Moment hierarchy for the spin-1/2 XY model in a field on the martini lattice with centred nonagons, J = (1, 1, 1, 1), h = 2

Spins 1/2 with Pauli matrices X, Y, Z sit on the infinite martini lattice with centred nonagons. Its 2D cell has five sites (A, B, C1 to C3), and C1(−1,1) is C1 shifted by (−1,1) cells. Each cell's 15 bonds form four symmetry classes:
class 1, J₁ = 1: C1–C2, C1–C3, C2–C3 (making triangles)
class 2, J₂ = 1: B–C1(−1,1), B–C2(−1,0), B–C3 (making three-arm stars)
class 3, J₃ = 1: A–C1, A–C1(−1,0), A–C2(−1,0), A–C2(0,−1), A–C3, A–C3(0,−1) (spokes, making a connected net)
class 4, J₄ = 1: A–B, A–B(0,−1), A–B(1,−1) (spokes, making a connected net)
H = Σ J (XᵢXⱼ + YᵢYⱼ) − h Σ Zᵢ counts each bond once, with h = 2. Bound the ground-state energy per site, e.

Bounds and proved ranges are rounded outwards (lower ends down, upper ends up), and a tiny safety margin can shift even round values. Gaps and percentages come from the printed numbers.

Let t₁, t₂, t₃, t₄ be the means of ⟨XX + YY⟩ over each class and m(A), m(B), m(C) those of ⟨Z⟩ over each letter's sites. Then e = 0.6 t₁ + 0.6 t₂ + 1.2 t₃ + 0.6 t₄ − 0.4 m(A) − 0.4 m(B) − 1.2 m(C). Averaged over spin rotations about z, a bond has ⟨XX⟩ = ⟨YY⟩ = t/2. Squares give a first bound. Products are symmetrized, so that anticommuting strings cancel, and a string outside H is bounded by ±1.
Call A site 0 and C1, C3, C1(−1,0), C2(−1,0), C2(0,−1), C3(0,−1), B, B(0,−1), B(1,−1) sites 1 to 9, with T₁ = X₀X₁+X₀X₂+X₀X₃+X₀X₄+X₀X₅+X₀X₆+Y₀Y₁+Y₀Y₂+Y₀Y₃+Y₀Y₄+Y₀Y₅+Y₀Y₆, T₂ = X₀X₇+X₀X₈+X₀X₉+Y₀Y₇+Y₀Y₈+Y₀Y₉ and T₃ = Z₀. For V = −1.74 − 0.11 T₁ − 0.15 T₂ + T₃,
  0 ≤ V² = 3.0276 + 0.3828 T₁ + 0.522 T₂ − 3.48 T₃ + 0.0121 T₁² + 0.033 T₁T₂ − 0.22 T₁T₃ + 0.0225 T₂² − 0.3 T₂T₃ + T₃².
On average T₁ = 6t₃, T₂ = 3t₄, T₃ = m(A), T₁² ≤ 72 + 6t₁, T₁T₂ ≤ 24 + 6t₂, T₁T₃ = 0, T₂² ≤ 24, T₂T₃ = 0 and T₃² = 1, so 0.0726 t₁ + 0.198 t₂ + 2.2968 t₃ + 1.566 t₄ − 3.48 m(A) ≥ −6.2308.
Call B site 0 and C3, C2(−1,0), C1(−1,1), A, A(0,1), A(−1,1) sites 1 to 6, with T₁ = X₀X₁+X₀X₂+X₀X₃+Y₀Y₁+Y₀Y₂+Y₀Y₃, T₂ = X₀X₄+X₀X₅+X₀X₆+Y₀Y₄+Y₀Y₅+Y₀Y₆ and T₃ = Z₀. For V = −1.78 − 0.17 T₁ − 0.24 T₂ + T₃,
  0 ≤ V² = 3.1684 + 0.6052 T₁ + 0.8544 T₂ − 3.56 T₃ + 0.0289 T₁² + 0.0816 T₁T₂ − 0.34 T₁T₃ + 0.0576 T₂² − 0.48 T₂T₃ + T₃².
On average T₁ = 3t₂, T₂ = 3t₄, T₃ = m(B), T₁² ≤ 24, T₁T₂ ≤ 6 + 6t₃, T₁T₃ = 0, T₂² ≤ 24, T₂T₃ = 0 and T₃² = 1, so 1.8156 t₂ + 0.4896 t₃ + 2.5632 t₄ − 3.56 m(B) ≥ −6.734.
Call C1 site 0 and C2, C3, B(1,−1), A, A(1,0) sites 1 to 5, with T₁ = X₀X₁+X₀X₂+Y₀Y₁+Y₀Y₂, T₂ = X₀X₃+Y₀Y₃, T₃ = X₀X₄+X₀X₅+Y₀Y₄+Y₀Y₅ and T₄ = Z₀. For V = −1.84 − 0.23 T₁ − 0.31 T₂ − 0.32 T₃ + T₄,
  0 ≤ V² = 3.3856 + 0.8464 T₁ + 1.1408 T₂ + 1.1776 T₃ − 3.68 T₄ + 0.0529 T₁² + 0.1426 T₁T₂ + 0.1472 T₁T₃ − 0.46 T₁T₄ + 0.0961 T₂² + 0.1984 T₂T₃ − 0.62 T₂T₄ + 0.1024 T₃² − 0.64 T₃T₄ + T₄².
On average T₁ = 2t₁, T₂ = t₂, T₃ = 2t₃, T₄ = m(C), T₁² ≤ 8 + 2t₁, T₁T₂ ≤ 4, T₁T₃ ≤ 4 + 2t₃, T₁T₄ = 0, T₂² ≤ 4, T₂T₃ = 2t₄, T₂T₄ = 0, T₃² ≤ 12, T₃T₄ = 0 and T₄² = 1, so 1.7986 t₁ + 1.1408 t₂ + 2.6496 t₃ + 0.3968 t₄ − 3.68 m(C) ≥ −7.5812.
Multiplying by 10/87, 10/89 and 0.3272 and adding gives e ≥ −3.95339 + R, with the remainder R = 0.00316 t₁ − 0.00003 t₂ + 0.01404 t₃ + 0.00217 t₄ + 0.0041 m(C) (rounded away from zero). Since t₁ ≥ −2, t₂ ≤ 2, t₃ ≥ −2, t₄ ≥ −2 and m(C) ≥ −1, R ≥ −0.0429. So e ≥ −3.9963.

Any state bounds e from above. These repeat a unit along the given cell vectors, perhaps with commuting or disjoint gates on top, so that interval arithmetic can evaluate them on the infinite lattice.
optimized unit | repeated by | e ≤
ten unentangled spins | (1,0) (1,−2) | −2.1320
five spins with 15 commuting gates exp(−iθSᶻSᶻ), one a bond, in local axes | (1,0) (0,1) | −2.1789
one 15-site cluster | (1,1) (1,−2) | −2.1696
one 15-site cluster joined by three 4-site gates | (1,1) (1,−2) | −2.2014

The matrix ⟨P†Q⟩ over any list of operators is positive semidefinite in every state. A ground state averaged over symmetries keeps its energy, so entries can be equated under translations and 6 point operations, and many vanish or coincide by spin symmetries and time reversal. Optimizing over the remaining entries, or moments, is a semidefinite program, whose dual certificate is verified in interval arithmetic. Lists are centred on A, B and C1, with 1 included, and reach is the sum of an operator's sites' distances from the centre, in bonds. For example, with A, C1, B, C3 as sites 0 to 3, the matrix's real part includes
P \ Q | X₀ | X₁ | X₂ | iZ₀Y₂ | iZ₀Y₃
X₀ | 1 | (1/2)t₃ | (1/2)t₄ | (1/2)t₄ | (1/2)t₃
X₁ | (1/2)t₃ | 1 | ⟨X₁X₂⟩ | 0 | 0
X₂ | (1/2)t₄ | ⟨X₁X₂⟩ | 1 | −⟨Z₀Z₂⟩ | 0
iZ₀Y₂ | (1/2)t₄ | 0 | −⟨Z₀Z₂⟩ | 1 | (1/2)t₂
iZ₀Y₃ | (1/2)t₃ | 0 | 0 | (1/2)t₂ | 1

rung | operators added (how many at each centre) | moments | e ≥ | relative gap to −2.2014 | seconds
1 | X, Y, Z to reach 1 (30+21+18); H's own bond strings to reach 1 (18+12+10) | 53 | −2.5210 | 15% | <0.1
2 | X, Y, Z to reach 3 (147+129+123); H's own bond strings to reach 3 (78+72+58) | 629 | −2.5126 | 14% | 0.7
3 | other Pauli strings on bonds to reach 2 (126+84+70) | 1361 | −2.3025 | 4.6% | 2
4 | X, Y, Z to reach 4 (219+237+219); H's own bond strings to reach 5 (180+180+156); other Pauli strings on bonds to reach 4 (357+378+301) | 4305 | −2.2856 | 3.8% | 37

Starting from rung 3's −2.3025, each group of operators is either dropped or extended by one shell, and the extensions' gains were used to choose rung 4:
operators | e ≥ if dropped | next reach (how many) | moments | e ≥ if extended
X, Y, Z | −2.3882 | 4 (219+237+219) | 1831 | −2.3005
H's own bond strings | −2.3568 | 4 (102+108+86) | 1579 | −2.3013
other Pauli strings on bonds | −2.5126 | 3 (273+252+203) | 2304 | −2.2877
Dropping other Pauli strings on bonds costs most, 0.2101 or 208% of that rung's gap. Of the extensions that were run, that of other Pauli strings on bonds gains most, 0.0148 or 15% of that rung's gap.

Rung 4 raises the −3.9963 worked out above to −2.2856, with a separate certificate that isn't printed. So −2.2856 ≤ e ≤ −2.2014, which is 0.0694 to 0.1536 below the unentangled state's −2.1320. Diagonalizing 15 sites with periods (1,1) (1,−2) gives an uncertified −2.2668. Minimizing and maximizing a mean under rung 3 and e ≤ −2.2014 bounds it too.
symmetry-averaged mean | rung 4, uncertified | best trial state | proved range
t₁ | −0.116 | 0.078 | −0.587 to 0.298
t₂ | −0.047 | 0.209 | −0.981 to 0.425
t₃ | −0.451 | −0.388 | not run
t₄ | −0.697 | −0.728 | not run
m(A) | 0.212 | 0.216 | not run
m(B) | 0.561 | 0.684 | not run
m(C) | 0.766 | 0.926 | 0.262 to 0.992
XX on A–C2 (2 steps) | 0.035 | not run | −0.314 to 0.492
XX on A–C1(−1,1) (2 steps) | −0.087 | not run | −0.388 to 0.397
XX on A–B(1,0) (3 steps) | −0.405 | not run | −0.716 to 0.076
XX on A–C1(1,−1) (3 steps) | −0.108 | not run | not run
XX on A–A(1,1) (4 steps) | 0.364 | not run | not run

At other values of h, rung 3 and a state with commuting gates, its repeating unit and angles chosen afresh for each row, give these bounds, beside some of the rung's uncertified means:
h | e ≥ | e ≤ | relative gap | m(A) | m(B) | m(C) | XX on A–C2
0.5 | −1.8253 | −1.4428 | 27% | 0.05 | 0.15 | 0.16 | 0.15
1 | −1.9207 | −1.5911 | 21% | 0.11 | 0.27 | 0.28 | 0.16
1.5 | −2.0698 | −1.8366 | 13% | 0.16 | 0.37 | 0.43 | 0.17
2.5 | −2.6524 | −2.5800 | 2.8% | 0.29 | 0.72 | 0.92 | −0.10
3 | −3.0480 | −3.0186 | 0.97% | 0.52 | 0.81 | 0.96 | −0.10
4 | −4.0001 | −3.9999 | 0.0050% | 1.00 | 1.00 | 1.00 | 0.00